The anatomy of a DQG certificate for TeCl, (11e, 7o)

The bond length is set to 2.35 Å. H is the Coulomb Hamiltonian of 11 electrons in the 7 natural orbitals of a ²B₁ CASSCF/def2-SVP (core potential on Te) solution, with 15 inner orbitals (7 a₁, 1 a₂, 3 b₁, 4 b₂) kept full. This finite model is defined by its integrals in double precision, and its lower bounds say nothing about the continuum.

Orbitals (C2v labels; main atomic weights):
1 (a₁): Cl 3sσ
2 (b₂): π*; Te 5p 81%, Cl 3p 18%
3 (a₁): σ on Te; Te 5s 84%
4 (b₁): Cl 3pπ
5 (a₁): σ; Cl 3p 64%, Te 5p 32%
6 (b₁): Te 5pπ
7 (a₁): σ*; Te 5p 60%, Cl 3p 29%

The determinant Φ with occupations |2222210⟩ and unpaired spins up lies at −726.3492 hartree. E is H's lowest doublet eigenvalue, in millihartree (mEh) from there, and −E will be called the correlation energy. Which spin and symmetry blocks of the D, Q and G conditions carry the lower bound, and which squares hold its slack?

Energy bounds are rounded outwards (lower ones down, upper ones up). The gaps and percentages that follow come from the printed numbers, except the channels' shares in Φ and Ψ, which are rounded to add up to 100%.

⟨H⟩ is linear in the one- and two-electron density matrices (the moments), so its minimum under conditions that every state obeys is a lower bound, here certified in interval arithmetic. The minimizing moments are called the optimum. With annihilators a, occupations n = a†a and their total N, ⟨B†B⟩ ≥ 0 for any linear combination B of monomials aa (D), a†a† (Q) or a†a (G). For aaa (T1) or a†aa (T2), the three-electron terms cancel in ⟨B†B + BB†⟩ ≥ 0. T2′ is ⟨B†B + CC†⟩ ≥ 0, where C is of type a†aa and B adds single annihilators to it. The moments are averaged over the doublet (Φ's and Ψ's below, too), and obey the sum rules ⟨S²⟩ = 3/4 and ⟨X(N − 11)⟩ = 0 for X = 1 or a†a. So the 11 electrons form 35/2 singlet and 75/2 triplet pairs, and the 3 holes 3/2 and 3/2. The singlet operators are P(p,q) = (a_p↑a_q↓ + a_q↑a_p↓)/√2, P(p,p) = a_p↑a_p↓ and C(p,q) = (a†_p↑a_q↑ + a†_p↓a_q↓)/√2, and the triplets are represented by R(p,q) = a_p↑a_q↑ and M(p,q) = a†_p↑a_q↓. Each condition thus splits into a singlet and a triplet channel, which are matrices with a row for each operator.

Full CI (36 ²B₁ functions) gives a state Ψ with the leading weights |2222210⟩ 0.973, |2222012⟩ 0.016, |2221121⟩ 0.0067, |2202212⟩ 0.0013, |2222111⟩ 0.0011, |2022212⟩ 0.00076 and occupations 1.999, 1.998, 1.997, 1.992, 1.959, 1.007, 0.046. Ψ proves E ≤ −22.4266 and is numerically exact, so a lower bound's gap to that is its own slack. DQG gives E ≥ −23.880 in 0.1 s, a gap of 1.4534 mEh, or 6.5% of the correlation energy.

The multipliers found write H − L = Σ w B†B, with L the bound and w ≥ 0 in mEh, up to the sum rules and the spin average. So in Φ the squares add up to −L = 23.88 mEh. These are the largest, with the leading terms of each normalized B (all such details are uncertified).
block | terms of B that annihilate Φ | its other terms | w | ⟨B†B⟩ in Φ | product
G singlet A₁ | 0.77 C(5,7) − 0.35 C(3,5) − 0.31 C(4,6) + … | −0.24 C(6,6) − 0.14 C(2,2) + 0.13 C(5,5) + 0.12 C(7,5) + 0.10 C(4,4) + … | 660 | 0.018 | 11.9
Q singlet A₁ | 0.47 P†(3,3) + 0.44 P†(1,7) + 0.41 P†(3,7) + … | 0.09 P†(7,7) | 544 | 0.0078 | 4.24
G triplet A₁ | 0.66 M(5,7) + 0.46 M(7,7) + 0.32 M(1,5) + … | −0.09 M(7,5) + 0.04 M(6,6) + 0.01 M(6,4) | 273 | 0.0081 | 2.21
G triplet A₁ | 0.87 M(3,7) + 0.28 M(1,7) + 0.25 M(3,5) + … | −0.04 M(7,3) − 0.02 M(6,6) + 0.01 M(7,5) + … | 847 | 0.0019 | 1.61
That is 84% of the sum.

In Ψ they add up to the gap, and the bound would be exact if every B annihilated Ψ. These are the largest there.
block | terms of B that annihilate Φ | its other terms | w | ⟨B†B⟩ in Ψ | product
G singlet A₁ | 0.77 C(5,7) − 0.35 C(3,5) − 0.31 C(4,6) + … | −0.24 C(6,6) − 0.14 C(2,2) + 0.13 C(5,5) + 0.12 C(7,5) + 0.10 C(4,4) + … | 660 | 0.00032 | 0.211
G singlet B₁ | 0.77 C(4,5) − 0.62 C(6,7) + … | 0.06 C(6,5) − 0.02 C(6,3) | 152 | 0.0013 | 0.198
Q singlet B₁ | 0.62 P†(5,6) + 0.57 P†(4,7) − 0.38 P†(3,6) + … | −0.04 P†(6,7) | 99.3 | 0.0014 | 0.139
G triplet A₁ | 0.87 M(3,7) + 0.28 M(1,7) + 0.25 M(3,5) + … | −0.04 M(7,3) − 0.02 M(6,6) + 0.01 M(7,5) + … | 847 | 0.00012 | 0.102
That is 45% of the sum.

Each channel's share of those two sums, over all its squares before rounding, and the bound without it:
channel | rows | in Φ | in Ψ | E ≥ without it | factor on the gap
D singlet | 28 | 2% | 4% | −24.190 | ×1.21
D triplet | 21 | < 1% | < 1% | −23.880 | ×1.00
Q singlet | 28 | 24% | 29% | −51.4 | ×19.9
Q triplet | 21 | 3% | 19% | −25.61 | ×2.19
G singlet | 49 | 52% | 30% | −42.7 | ×13.9
G triplet | 49 | 19% | 18% | −24.80 | ×1.63

Without the Q singlet, the optimum violates Q, for example on orbitals 2 [π*] and 6 [Te 5pπ]. Take B₁ = a†₆↑a†₆↓ and B₂ = a†₂↑a†₂↓.
rounded mean of | Ψ | optimum
B₁†B₁ = (1−n₆↑)(1−n₆↓) = 1 − n₆↑ − n₆↓ + n₆↑n₆↓ | 0.000 | −0.041
B₂†B₂ = (1−n₂↑)(1−n₂↓) = 1 − n₂↑ − n₂↓ + n₂↑n₂↓ | 0.001 | −0.043
B₁†B₂ = a₆↓a₆↑a†₂↑a†₂↓ = a†₂↑a†₂↓a₆↓a₆↑ | 0.000 | −0.147
The last column's −0.043 for B₂ is already impossible, and the cross term makes it worse. For B = B₁ + B₂, ⟨B†B⟩ = −0.041 − 0.043 − 2×0.147 = −0.378, against 0.001 in Ψ.

Without the G singlet, the optimum violates G, for example on orbitals 4 [Cl 3pπ], 5 [σ], 6 [Te 5pπ] and 7 [σ*]. Take B₁ = a†₇↓a₅↓, B₂ = a†₆↑a₄↑ and B₃ = a†₅↑a₇↑.
rounded mean of | Ψ | optimum
B₁†B₁ = n₅↓(1−n₇↓) = n₅↓ − n₅↓n₇↓ | 0.977 | 0.953
B₂†B₂ = n₄↑(1−n₆↑) = n₄↑ − n₄↑n₆↑ | 0.496 | 0.464
B₃†B₃ = (1−n₅↑)n₇↑ = n₇↑ − n₅↑n₇↑ | 0.020 | 0.043
B₁†B₂ = a†₅↓a₇↓a†₆↑a₄↑ = −a†₅↓a†₆↑a₇↓a₄↑ | −0.003 | −0.003
B₁†B₃ = a†₅↓a₇↓a†₅↑a₇↑ = a†₅↑a†₅↓a₇↓a₇↑ | −0.124 | −0.200
B₂†B₃ = a†₄↑a₆↑a†₅↑a₇↑ = a†₄↑a†₅↑a₇↑a₆↑ | 0.026 | 0.099
For B = B₁ − B₂ + 4B₃, the last column gives ⟨B†B⟩ = 0.953 + 0.464 + 16×0.043 + 2×0.003 − 8×0.200 − 8×0.099 = −0.281, against 0.599 in Ψ.

Without the Q triplet, the optimum violates Q, for example on orbitals 5 [σ] and 7 [σ*]. For B = a†₅↑a†₇↑, B†B = (1−n₅↑)(1−n₇↑) = 1 − n₅↑ − n₇↑ + n₅↑n₇↑ has the rounded mean 0.000 in Ψ, but −0.002 in that optimum.

Without the G triplet, the optimum violates G, for example on orbitals 5 [σ] and 7 [σ*]. Take B₁ = a†₅↑a₅↓ and B₂ = a†₇↑a₇↓.
rounded mean of | Ψ | optimum
B₁†B₁ = (1−n₅↑)n₅↓ = n₅↓ − n₅↑n₅↓ | 0.0039 | 0.0033
B₂†B₂ = (1−n₇↑)n₇↓ = n₇↓ − n₇↑n₇↓ | 0.0040 | 0.0009
B₁†B₂ = a†₅↓a₅↑a†₇↑a₇↓ = a†₅↓a†₇↑a₇↓a₅↑ | −0.0031 | −0.0027
In the last column the cross term's size exceeds the Cauchy–Schwarz limit √(0.0033×0.0009) = 0.0017. For B = B₁ + B₂, ⟨B†B⟩ = 0.0033 + 0.0009 − 2×0.0027 = −0.0012, against 0.0017 in Ψ.

Without the D singlet, the optimum violates D, for example on orbitals 6 [Te 5pπ] and 7 [σ*]. Take B₁ = a₇↓a₇↑ and B₂ = a₆↓a₆↑.
rounded mean of | Ψ | optimum
B₁†B₁ = n₇↑n₇↓ | 0.019 | 0.022
B₂†B₂ = n₆↑n₆↓ | 0.007 | 0.012
B₁†B₂ = a†₇↑a†₇↓a₆↓a₆↑ | 0.000 | −0.032
In the last column the cross term's size exceeds the Cauchy–Schwarz limit √(0.022×0.012) = 0.016. For B = B₁ + B₂, ⟨B†B⟩ = 0.022 + 0.012 − 2×0.032 = −0.030, against 0.026 in Ψ.

Dropping a single symmetry block of G gives these lower bounds, and factors on the gap.
symmetry | rows | singlet | triplet
A₁ | 21 | −42.7 (×13.9) | −24.75 (×1.60)
A₂ | 4 | −23.880 (×1.00) | −23.880 (×1.00)
B₁ | 16 | −24.259 (×1.26) | −23.890 (×1.01)
B₂ | 8 | −23.986 (×1.07) | −23.927 (×1.03)

Adding three-index channels to DQG, one at a time:
added | rows | E ≥ | gap closed | seconds
T1 doublet | 112 | −23.543 | 23% | 0.1
T1 quartet | 35 | −23.880 | 0% | 0.07
T2′ doublet | 350 | −22.4361 | 99.3% | 0.7
T2′ quartet | 147 | −23.133 | 51% | 0.2
all four | 644 | −22.4361 | 99.3% | 1.1